Six protons and six neutrons in the 0f7/2 shell with a quadrupole force: bounds on the lowest I = 7, T = 0 level

Six protons and six neutrons occupy one j = 7/2 orbit, a finite basis of 16 states. In MeV,
H = −n₀ − 0.81 n₁ − 0.47 n₂ − 0.05 n₃ + 0.33 n₄ + 0.52 n₅ + 0.33 n₆ − 0.47 n₇,
where n_J counts the pairs of angular momentum J = 0, …, 7 (isospin 1 for even J, 0 for odd). The pair energies are those of a pure quadrupole–quadrupole attraction, rounded. Bound E, the lowest of the two levels with total spin I = 7 and isospin T = 0.

Bounds are rounded outwards (lower ones down, upper ones up). Gaps and percentages come from the printed numbers.

⟨H⟩ depends only on the mean n_J ≥ 0, so minimizing it under any conditions that every state obeys bounds E from below. There are 12·11/2 = 66 pairs, so E ≥ 66·(−1) = −66. Written as a sum over pairs, T² fixes Y = n₀ + n₂ + n₄ + n₆ at T(T + 1)/2 + 3·12·10/8 = 45. Likewise I² fixes X = 2 n₁ + 6 n₂ + 12 n₃ + 20 n₄ + 30 n₅ + 42 n₆ + 56 n₇ at I(I + 1) + 12·10·j(j + 1) = 56 + 1890 = 1946. These sum rules give −30.49, at n₀ = 80/3, n₆ = 55/3 and n₇ = 21.

The square of the rank-k multipole operator (k = 2, …, 7) can't be negative. Recoupled into pairs, it is G_k = 12 + 2 Σ R_k(J) n_J ≥ 0, with R_k(J) = −8(−1)^J{7/2 7/2 J; 7/2 7/2 k} (a 6j symbol). The isovector one (k ≥ 1) is G′_k = 36 + 2 (Σ_(J even) − 3 Σ_(J odd)) R_k(J) n_J ≥ 0. The four holes form pairs too. In a channel of w = 2J + 1 (singlet) or 3(2J + 1) (triplet) states, reordering the operators counts h_J = n_J + w(1 − 2·12/16) ≥ 0 of them, so n₀ ≥ 3/2, n₁ ≥ 3/2, n₂ ≥ 15/2, n₃ ≥ 7/2, n₄ ≥ 27/2, n₅ ≥ 11/2, n₆ ≥ 39/2 and n₇ ≥ 15/2. The SO(5) quasi-spin Casimir gives n₀ = [(12 − v)(10 − v)/4 + t(t + 1)]/8 at seniority v and reduced isospin t. State counting allows (v, t) = (4, 0), so n₀ = 3/2.

Of these 22 inequalities the minimum violates 14. Each step imposes the violated one that raises the bound most. Only the closest runners-up are named, and bounds come from the unrounded minima.
1. G₇ = 12 − (12870 n₀ − 10010 n₁ + 6006 n₂ − 2730 n₃ + 910 n₄ − 210 n₅ + 30 n₆ − 2 n₇)/6435 is −41.4 there. Imposing G₇ ≥ 0 gives E ≥ −16.72, at n₀ ≈ 13.75, n₁ ≈ 10.05, n₆ ≈ 31.25 and n₇ ≈ 10.95. In its place, G′₃ (which was −63) would give −17.99, G′₁ (which was −103) would give −20.19 and n₀ ≤ 3/2 would give −20.51.
2. G′₂ = 36 + (210 n₀ − 510 n₁ + 98 n₂ − 30 n₃ − 70 n₄ + 330 n₅ − 70 n₆ − 294 n₇)/105 is −36.8 there. Imposing G′₂ ≥ 0 gives E ≥ −8.20, at n₁ ≈ 4.62, n₂ ≈ 20.61, n₅ ≈ 4.93, n₆ ≈ 24.39 and n₇ ≈ 11.44. In its place, n₅ ≥ 11/2 would give −9.07, G′₇ (which was −39) would give −10.09 and n₄ ≥ 27/2 would give −11.40.
3. Imposing n₄ ≥ 27/2 gives E ≥ −2.27, at n₁ ≈ 2.47, n₂ ≈ 15.05, n₄ = 27/2, n₅ ≈ 5.69, n₆ ≈ 16.45 and n₇ ≈ 12.84. In its place, G₃ (which was −16) would give −4.19.
4. Imposing n₃ ≥ 7/2 gives E ≥ −1.35, at n₁ ≈ 1.03, n₂ ≈ 14.18, n₃ = 7/2, n₄ = 27/2, n₅ ≈ 3.94, n₆ ≈ 17.32 and n₇ ≈ 12.52. In its place, G′₁ (which was −32) would give −2.24.
5. Imposing n₅ ≥ 11/2 gives E ≥ −0.32, at n₀ ≈ 8.35, n₁ ≈ 3.25, n₃ = 7/2, n₄ = 27/2, n₅ = 11/2, n₆ ≈ 23.15 and n₇ ≈ 8.75. In its place, G′₁ (which was −24) would give −1.33.
6. Imposing n₀ ≤ 3/2 gives E ≥ 0.58, at n₀ = 3/2, n₁ ≈ 1.13, n₂ ≈ 11.17, n₃ = 7/2, n₄ = 27/2, n₅ = 11/2, n₆ ≈ 18.83 and n₇ ≈ 10.87. In its place, G₃ (which was −14) would give 0.31.
7. G′₁ = 36 − (126 n₀ − 354 n₁ + 102 n₂ − 234 n₃ + 46 n₄ − 18 n₅ − 42 n₆ + 294 n₇)/63 is −12.2 there. Imposing G′₁ ≥ 0 gives E ≥ 1.34, at n₀ = 3/2, n₁ = 109/54, n₂ = 59/6, n₃ = 7/2, n₄ = 27/2, n₅ = 11/2, n₆ = 121/6 and n₇ = 539/54. In its place, n₆ ≥ 39/2 would give 0.96.
Now all 22 hold, and G₇ and G′₂ are no longer tight. The linear program's multipliers give a certificate, in which no term after the first is negative in this sector. Using Σ n_J = 66,
H = 3637/2700 + (22/45) h₄ + (941/1350) h₃ + (623/540) h₅ + (119/300) (3/2 − n₀) + (301/4800) G′₁ + (3893/5400) (Y − 45) + (197/10800) (X − 1946) ≥ 3637/2700.
Leaving out one group at a time, the linear program falls to −0.96 without the hole pairs, to 0.67 without seniority and to 0.96 without the G′_k, and can spare the even-rank G_k or the odd-rank G_k.

Trial states in this sector bound E from above. The best I = 7, T = 0 vector in 20 determinants (30 ms), with n_J ≈ 1.50, 1.81, 8.76, 4.24, 13.74, 5.96, 21.00, 8.99, gives E ≤ 3.04. (A state of greatest G₂ does as well, to two decimals.) The best vector's excess of 1.70 MeV over 1.34 comes from the certificate's terms (multiplier times value in the unrounded state), led by (301/4800)·8.46 for G′₁ (31%), (623/540)·0.456 for h₅ (31%), (941/1350)·0.741 for h₃ (30%) and (22/45)·0.236 for h₄ (7%). The other 1% is rounding.

For O of the form a†a†a† (T1) or a†a†a (T2), the three-body terms of O†O + OO† ≥ 0 cancel, which leaves 37 matrix conditions on the n_J, of size ≤ 8. Step 7 violates six, above all T2 at rank 5/2 and isospin 3/2. That one implies −6 n₀ + 66 n₁ − 8 n₂ + 76 n₃ − 2 n₄ + 34 n₅ + 30 n₆ − 112 n₇ ≥ 0, where step 7 has −41, and this cut alone gives 1.49. With all 37, a minimum (uncertified) has n_J ≈ 1.50, 2.17, 9.41, 3.63, 13.50, 5.55, 20.59, 9.65.
conditions | E ≥ | gap | time
sum rules | −30.49 | 3945% | <1 ms
linear program | 1.34 | 200% | 3 ms
+ T1 | 1.34 | 200% | 30 ms
+ T2 | 1.74 | 153% | 60 ms
Gaps to the upper bound are shares of the 0.85 MeV of binding below 3.89, the mean energy of all T = 0 states. So 1.74 ≤ E ≤ 3.04 MeV, with the lower bound from the T2 row, whose own certificate isn't printed.

Nearby spins have these numbers of levels, two lower bounds and upper bound.
I | levels | linear program | + T1, T2 | E ≤
3 | 2 | 0.68 | 0.98 | 3.44
4 | 5 | 0.19 | 0.42 | 1.42
5 | 2 | 0.87 | 1.26 | 3.36
6 | 5 | 0.59 | 0.89 | 2.17
7 | 2 | 1.34 | 1.74 | 3.04
8 | 3 | 1.63 | 2.06 | 3.23
9 | 1 | 1.96 | 2.42 | 4.69
10 | 2 | 2.33 | 2.83 | 3.97
A further trial vector, of unrestricted spin, puts the lowest T = 0 level at or below 0.07. Run on all 11 possible spins, listed or not, the linear program leaves I = 0 or 2 for it, the least bound among the rest being 0.19 at I = 4. Adding T1 and T2 proves that I = 0, the least bound among the rest being 0.14 at I = 2.